Closed-form bounds for a benzenoid C₃₃H₁₉ radical of eight rings in the Hubbard model

The molecule is C₃₃H₁₉, with the SMILES [CH]1C=CC=C2C=C3C=C4C(=CC=C5C=CC6=CC7=CC=CC8=CC=CC(=C87)C6=C54)C=C3C=C12. Its 33 carbons, numbered in that order, have one π orbital each, and the 40 bonds are 1–2–…–27, 28–29, 30–31–32–33, 1–33, 5–33, 7–31, 9–29, 10–30, 13–29, 16–28, 18–27, 22–27 and 26–28. The Hamiltonian is H = −t Σ hᵢⱼ + U Σ nᵢ↑nᵢ↓, where hᵢⱼ = Σσ (c†ᵢσ cⱼσ + h.c.) hops along a bond. Here t = 1 and U = 6, so energies are in units of t.

We bracket E₀, the lowest energy of this finite lattice model with 33 π electrons, from the bond graph and its spectrum. Working figures are rounded, while bounds come from interval arithmetic.

Bounds are rounded outwards (lower ones down, upper ones up), and working figures to the nearest. Gaps and percentages come from the printed bounds.

The graph is bipartite, with the 17 atoms 1, 3, 5, 7, 9, 11, 13, 15, 17, 19, 21, 23, 25, 27, 28, 30 and 32 on one sublattice and 16 on the other, so by Lieb's theorem the ground state has spin 1/2. Its adjacency matrix A has one zero eigenvalue, and the others are ±x, where y = x² solves y¹⁶ − 40y¹⁵ + 719y¹⁴ − … + 3344 = 0. So x = 2.5989, 2.4451, 2.2719, 2.0073, 1.7739, 1.7360, 1.5111, 1.4705, 1.2634, 1.2490, 1.0750, 1 (twice), 0.7628, 0.6841 and 0.3294. Dropping the repulsion gives E₀ ≥ −2Σx ≥ −46.357.

Langer and Mattis's bound splits H − 49.5 by spin, into two copies of Tσ + 1.5Σsᵢ(nᵢσ − ½), where Tσ is one spin's hopping and sᵢ = 2nᵢ,−σ − 1 = ±1 is conserved. With s the diagonal matrix of those signs, each is at least −½tr√(A² + 2.25 − 1.5(As + sA)). Changing sign on one sublattice reverses only the last term, so by concavity it can be dropped:
E₀ ≥ 49.5 − tr√(A² + 2.25) ≈ 49.5 − 2(3.0007 + 2.8685 + 2.7224 + 2.5058 + 2.3231 + 2.2943 + 2.1292 + 2.1006 + 1.9612 + 1.9519 + 1.8454 + 2×1.8028 + 1.6828 + 1.6486 + 1.5357) − 1.5 = −20.3516, and the certified bound is E₀ ≥ −20.352.

Counting closed walks avoids the eigenvalues. From tr A² = 80, Jensen's inequality gives E₀ ≥ 49.5 − 33√(80/33 + 2.25) ≥ −21.846. The graph has 40 bonds, 61 two-bond paths, 93 three-bond paths, 14 three-armed stars and eight 6-cycles, so tr A⁴ = 2×40 + 4×61 = 324 and tr A⁶ = 2×40 + 12×61 + 6×93 + 12×14 + 12×8 = 1634. The Gauss rule with these moments of y = x² has nodes at the roots of 2146y² − 14001y + 12872, 1.1073 and 5.4169, with weights 22.9158 and 10.0842. It can only overestimate √(y + 2.25), whose fourth derivative is negative, so E₀ ≥ −20.411, which recovers 96% of the 1.494 that Jensen lost.

For upper bounds, let the two spins fill the negative levels of −A with opposite staggered potentials ±Δ. At Δ = 2.6, with ω = √(x² + Δ²), each eigenvalue ±x contributes −x²/ω to the hopping energy and Δ/ω to the total staggered moment.

x | eigenvalues | ω | x²/ω | Δ/ω
2.5989 | 2 | 3.6762 | 1.8373 | 0.7073
2.4451 | 2 | 3.5691 | 1.6751 | 0.7285
2.2719 | 2 | 3.4528 | 1.4949 | 0.7530
2.0073 | 2 | 3.2847 | 1.2267 | 0.7915
1.7739 | 2 | 3.1475 | 0.9998 | 0.8261
1.7360 | 2 | 3.1263 | 0.9640 | 0.8317
1.5111 | 2 | 3.0072 | 0.7593 | 0.8646
1.4705 | 2 | 2.9870 | 0.7239 | 0.8704
1.2634 | 2 | 2.8907 | 0.5522 | 0.8994
1.2490 | 2 | 2.8844 | 0.5408 | 0.9014
1.0750 | 2 | 2.8135 | 0.4107 | 0.9241
1.0000 | 4 | 2.7857 | 0.3590 | 0.9333
0.7628 | 2 | 2.7096 | 0.2147 | 0.9596
0.6841 | 2 | 2.6885 | 0.1741 | 0.9671
0.3294 | 2 | 2.6208 | 0.0414 | 0.9921
0.0000 | 1 | 2.6000 | 0.0000 | 1.0000

The hopping energy is −24.6658, and the moment per atom is m = 0.87172. Each atom's double occupancy is (1 − mᵢ²)/4, and uneven moments only lower the total, so this spin-density wave's repulsion is at most 49.5(1 − m²) ≈ 11.8852, and E₀ ≤ −12.780. A self-consistent unrestricted determinant reaches −12.806, with |n↑ − n↓| = 0.89 (1, 2, 3, 4, 6, 8, 11, 12, 14, 15, 17, 19, 20, 21, 23, 24, 25, 30, 32), 0.85 (27, 28, 29) and 0.84 (5, 7, 9, 10, 13, 16, 18, 22, 26, 31, 33) on the atoms in brackets.

A product of singlets puts the six-electron ground state on the hexagons {1, 2, 3, 4, 5, 33}, {7, 8, 9, 10, 30, 31}, {13, 14, 15, 16, 28, 29} and {18, 19, 20, 21, 22, 27} (at most −2.6485 each) and the two-electron one on 11–12, 23–24 and 25–26 (3 − √13 = −0.6056 each), and leaves one electron on each of atoms 6, 17 and 32. The other 13 bonds average to zero, so E₀ ≤ −12.410.

With the unrestricted determinant, −20.352 ≤ E₀ ≤ −12.806, a gap of 59% of that state's binding energy from separate atoms. The ground state is also a trial state at any other U′, with energy E₀ + (U′ − 6)D, where D = Σ⟨nᵢ↑nᵢ↓⟩. Langer and Mattis's bound is −33.632 at U′ = 2 and −7.705 at U′ = 20, so (−7.705 + 12.806)/14 ≤ D ≤ (−12.806 + 33.632)/4. The mean double occupancy D/33 therefore lies between 0.011 and 0.158.